The order of the levels of a one-electron model of Rn²⁵⁺

In the continuum in three dimensions, H = −½∇² + V(r) in atomic units, with V(r) = −(26 + 60/(1 + 5.5(e^(1.4r) − 1)))/r. The parameters are round model values. A level's label starts with its number of radial nodes plus ℓ + 1. In what order do the bound levels come, as 61 spin-½ particles fill them, and how short a proof does each step have?

Bounds are rounded outwards (lower ones down, upper ones up), and each staircase's heights away from the curve that it bounds, sometimes with an extra margin. Gaps between levels come from the printed numbers.

At a fixed energy ε, w = √r times the radial function obeys w″ = Qw in the variable ln r, with Q = (ℓ + ½)² + 2r²(V − ε). By Sturm's theorem its zeros count the sector's levels below ε, and raising Q can only remove zeros. So a staircase above Q can prove that one level is below ε, and a staircase below Q that the next is above. The table lists consecutive levels from a validated integration, leaving out the deepest, with the running number of states. It then gives the gap to the next level, between the middles of their intervals and relative to the lower one's binding energy, a separating ε, and the fewest steps found for the two staircases, with at most 60 each and round radii.

level | E between | states | gap | ε | steps
3p | −180.3 and −180.2 | 18 | 8.9% | −169 | 47 + 45
3d | −164.2 and −164.1 | 28 | 54% | −137 | 10 + 8
4s | −75.08 and −75.07 | 30 | 5.2% | – | none found
4p | −71.14 and −71.13 | 36 | 10% | – | none found
4d | −63.86 and −63.85 | 46 | 15% | −59 | 30 + 10
4f | −54.50 and −54.49 | 60 | 34% | −49 | 12 + 16
5s | −36.19 and −36.18 | 62 | 5.2% | – | none found
5p | −34.31 and −34.30 | 68 | 9.9% | – | none found
5d | −30.90 and −30.89 | 78 | 14% | −28 | 28 + 31
5f | −26.67 and −26.66 | 92 | – | – | –
In this model the 61 particles leave one place free in 5s.

Two of these pairs of staircases are written out below. On a step of height ±k², let a be k times its length in ln r. Then y = w′/w becomes k(y + k tanh a)/(k + y tanh a) for +k², and k(y − k tan a)/(k + y tan a) for −k². A finite first step starts w at y = k, and the last step adds a zero if it's entered with y < −k. A wall is an infinitely high step, which starts w at zero or ends the count. Each row gives the radius where a step ends, its height (proved in interval arithmetic), a, the new y and the zeros so far. The proof itself uses unrounded a and y.

For 3d < −137, Q = 6.25 − 52r + 274r² − 240r/(11e^(1.4r) − 9), and a staircase above Q must give at least one zero:
r | height | a | y | zeros
0.033 | 6.26 | – | 2.502 | 0
0.052 | 1.69 | 0.5912 | 1.579 | 0
0.067 | −0.12 | 0.08780 | 1.105 | 0
0.084 | −1.22 | 0.2498 | 0.6560 | 0
0.105 | −2.16 | 0.3280 | 0.1354 | 0
0.17 | −2.9 | 0.8205 | −1.559 | 0
0.215 | −1.06 | 0.2418 | −2.893 | 0
0.275 | 3.47 | 0.4585 | −6.268 | 0
0.44 | 27.13 | 2.448 | 6.127 | 1
∞ | wall | – | – | 1

For 4s > −137, Q = 0.25 − 52r + 274r² − 240r/(11e^(1.4r) − 9), and a staircase below Q must give at most three zeros:
r | height | a | y | zeros
0.00105 | 0.07 | – | 0.2646 | 0
0.00295 | −0.25 | 0.5165 | −0.01491 | 0
0.0058 | −0.71 | 0.5697 | −0.5609 | 0
0.011 | −1.51 | 0.7865 | −3.304 | 0
0.04 | −5.04 | 2.898 | −2.012 | 1
0.26 | −9.34 | 5.720 | −0.05945 | 3
0.33 | −3.89 | 0.4702 | −1.078 | 3
∞ | 3.56 | – | k ≈ 1.887 | 3

For 4f < −49, Q = 12.25 − 52r + 98r² − 240r/(11e^(1.4r) − 9), and a staircase above Q must give at least one zero:
r | height | a | y | zeros
0.075 | 12.26 | – | 3.501 | 0
0.11 | 3.31 | 0.6968 | 2.129 | 0
0.14 | 0.83 | 0.2197 | 1.545 | 0
0.165 | −0.77 | 0.1442 | 1.129 | 0
0.195 | −1.81 | 0.2247 | 0.6893 | 0
0.23 | −2.74 | 0.2733 | 0.2018 | 0
0.34 | −3.45 | 0.7260 | −1.320 | 0
0.4 | −2.22 | 0.2421 | −2.160 | 0
0.47 | 0.25 | 0.08063 | −3.250 | 0
0.57 | 5.59 | 0.4561 | −5.423 | 0
0.78 | 23.45 | 1.519 | 58.77 | 1
∞ | wall | – | – | 1

For 5s > −49, Q = 0.25 − 52r + 98r² − 240r/(11e^(1.4r) − 9), and a staircase below Q must give at most four zeros:
r | height | a | y | zeros
0.00084 | 0.1 | – | 0.3162 | 0
0.002 | −0.1 | 0.2743 | 0.1773 | 0
0.0032 | −0.3 | 0.2574 | 0.03053 | 0
0.0044 | −0.5 | 0.2252 | −0.1302 | 0
0.0063 | −0.8 | 0.3211 | −0.4494 | 0
0.0095 | −1.3 | 0.4683 | −1.282 | 0
0.014 | −2 | 0.5484 | −4.806 | 0
0.037 | −5 | 2.173 | −0.3767 | 1
0.052 | −6.6 | 0.8743 | −4.182 | 1
0.1 | −10.6 | 2.129 | 0.3375 | 2
0.13 | −12.3 | 0.9201 | −3.791 | 2
0.47 | −15.9 | 5.125 | 1.678 | 4
0.56 | −11.8 | 0.6018 | −0.5100 | 4
0.66 | −7.1 | 0.4378 | −1.930 | 4
0.79 | 0.1 | 0.05686 | −2.927 | 4
∞ | 12.5 | – | k ≈ 3.536 | 4